11 to 79 fermions held together by a logarithmic potential

N identical fermions move in the three-dimensional continuum at zero total momentum, with H = Σpᵢ²/2m + Σv(rᵢⱼ) over all pairs and v(r) = ln r. Units are ħ = m = 1. They have four spin states. Bound the bottom E of the spectrum when these hold 3 + 3 + 3 + 2, 7 + 7 + 7 + 7 or 20 + 20 + 20 + 19 particles.

Bounds are rounded outwards (lower ones down, upper ones up), with each boson energy in the summary rounded up. Gaps come from the printed numbers.

Pairs. At zero total momentum H is the sum over pairs of ap² + v with a = 2/N (Hall–Post), so an even pair is above that operator's lowest even level, and an odd pair above its lowest odd one. Even pairs outnumber odd ones by at most Σ(column − row) over the Young diagram whose columns are the spin populations.
Stars. H is also half the sum, over each choice of a central particle, of the others moving independently around it in ap² + v with a = 1/(N − 1) (Lévy-Leblond). They must fill its levels by Pauli's rule. Let Fₙ be the sum of the lowest n states; labels such as 1p count the levels within a partial wave. A spin state with n particles then contributes [(N − n)Fₙ + nFₙ₋₁]/2.
Upper bounds come from determinants of oscillator orbitals, the lowest being exp(−r²/2s), filled in the order x, y, z, xx, xy, xz, yy, …. With Q quanta, their internal kinetic energy is (Q + (3/2)(N − 1))/2s, and their potential energy is a sum of Talmi integrals Iₖ, the means of v in the densities r²ᵏ exp(−r²/2s). As v is concave in r², any tangent α + λr² lies above it, and that solvable problem bounds E from the same side (envelope theory).

N = 3 + 3 + 3 + 2. At a = 2/11 the even and odd levels are at least 0.1919 and 0.7887. The diagram gives 5, so at least 25 of the 55 pairs are odd, and E ≥ 30 × 0.1919 + 25 × 0.7887 ≥ 25.47. At a = 1/10 the lowest states are at or above −0.1070 (1s) and 0.4898 (1p ×3), so E ≥ 12 F₃ + 9 F₂ + F₁ = 12 × 0.8726 + 9 × 0.3828 + 1 × (−0.1070) ≥ 13.80. The determinant has Q = 7 and ⟨H⟩ = 11/s + (51/2)I₀ + (41/2)I₁ + 9I₂. At s = 0.4, I₀, I₁, … ≈ −0.0933268, 0.240007, 0.440007, so ⟨H⟩ ≈ 27.5000 + 6.5004 and E ≤ 34.01. The tangent at r = 1.33 has α ≈ −0.21482 and λ ≈ 0.28266, so E ≤ 55α + 22√(22λ) ≤ 43.05.

N = 7 + 7 + 7 + 7. At a = 1/14 the even and odd levels are at least −0.2752 and 0.3216. The diagram gives −42, so at least 210 of the 378 pairs are odd, and E ≥ 168 × (−0.2752) + 210 × 0.3216 ≥ 21.3. At a = 1/27 the lowest states are at or above −0.6036 (1s), −0.0068 (1p ×3), 0.1995 (2s) and 0.3653 (1d ×5), so E ≥ 42 F₇ + 14 F₆ = 42 × 0.3061 + 14 × (−0.0592) ≥ 12.0. The determinant has Q = 36 and ⟨H⟩ = 38.25/s + (3387/32)I₀ + (1207/8)I₁ + (653/16)I₂ + (403/8)I₃ + (963/32)I₄. At s = 0.202, I₀, I₁, … ≈ −0.4349, −0.1016, 0.09841, 0.2413, 0.3524, so ⟨H⟩ ≈ 189.4 − 34.6 and E ≤ 154.8. The tangent at r = 1.07 has α ≈ −0.4323 and λ ≈ 0.4367, so E ≤ 378α + 76.5√(56λ) ≤ 214.9.

N = 20 + 20 + 20 + 19. At a = 2/79 the even and odd levels are at least −0.7939 and −0.1971. The diagram gives −624, so on average at least 1852.5 of the 3081 pairs are odd, and E ≥ 1228.5 × (−0.7939) + 1852.5 × (−0.1971) ≥ −1341. At a = 1/78 the lowest states are at or above −1.1341 (1s), −0.5373 (1p ×3), −0.3310 (2s), −0.1651 (1d ×5), −0.0275 (2p ×3) and 0.1057 (1f ×7), so E ≥ 88.5 F₂₀ + 60 F₁₉ + 9.5 F₁₈ = 88.5 × (−3.2451) + 60 × (−3.3508) + 9.5 × (−3.4565) ≥ −522. The determinant has Q = 177 and ⟨H⟩ = 147/s + ⟨V⟩. At s = 0.0954, ⟨H⟩ ≈ 1540.9 − 985.7 and E ≤ 556. The tangent at r = 0.848 has α ≈ −0.66487 and λ ≈ 0.69531, so E ≤ 3081α + 294√(158λ) ≤ 1034.

Summary. The first bound puts every pair in the even level. The gap is between the best lower bound and the upper one, relative to the trial state's kinetic energy.
N | no Pauli rule | parity | stars | upper bound | gap
3 + 3 + 3 + 2 | 10.55 | 25.47 | 13.80 | 34.01 | 31% (parity)
7 + 7 + 7 + 7 | −104.1 | 21.3 | 12.0 | 154.8 | 70% (parity)
20 + 20 + 20 + 19 | −2447 | −1341 | −522 | 556 | 70% (stars)
Subtracting the energy of a Gaussian state of as many bosons proves that antisymmetry costs at least 25.47 − 11.84 = 13.63 for N = 11, 21.3 + 95.2 = 116.5 for N = 28 and −522 + 2374 = 1852 for N = 79.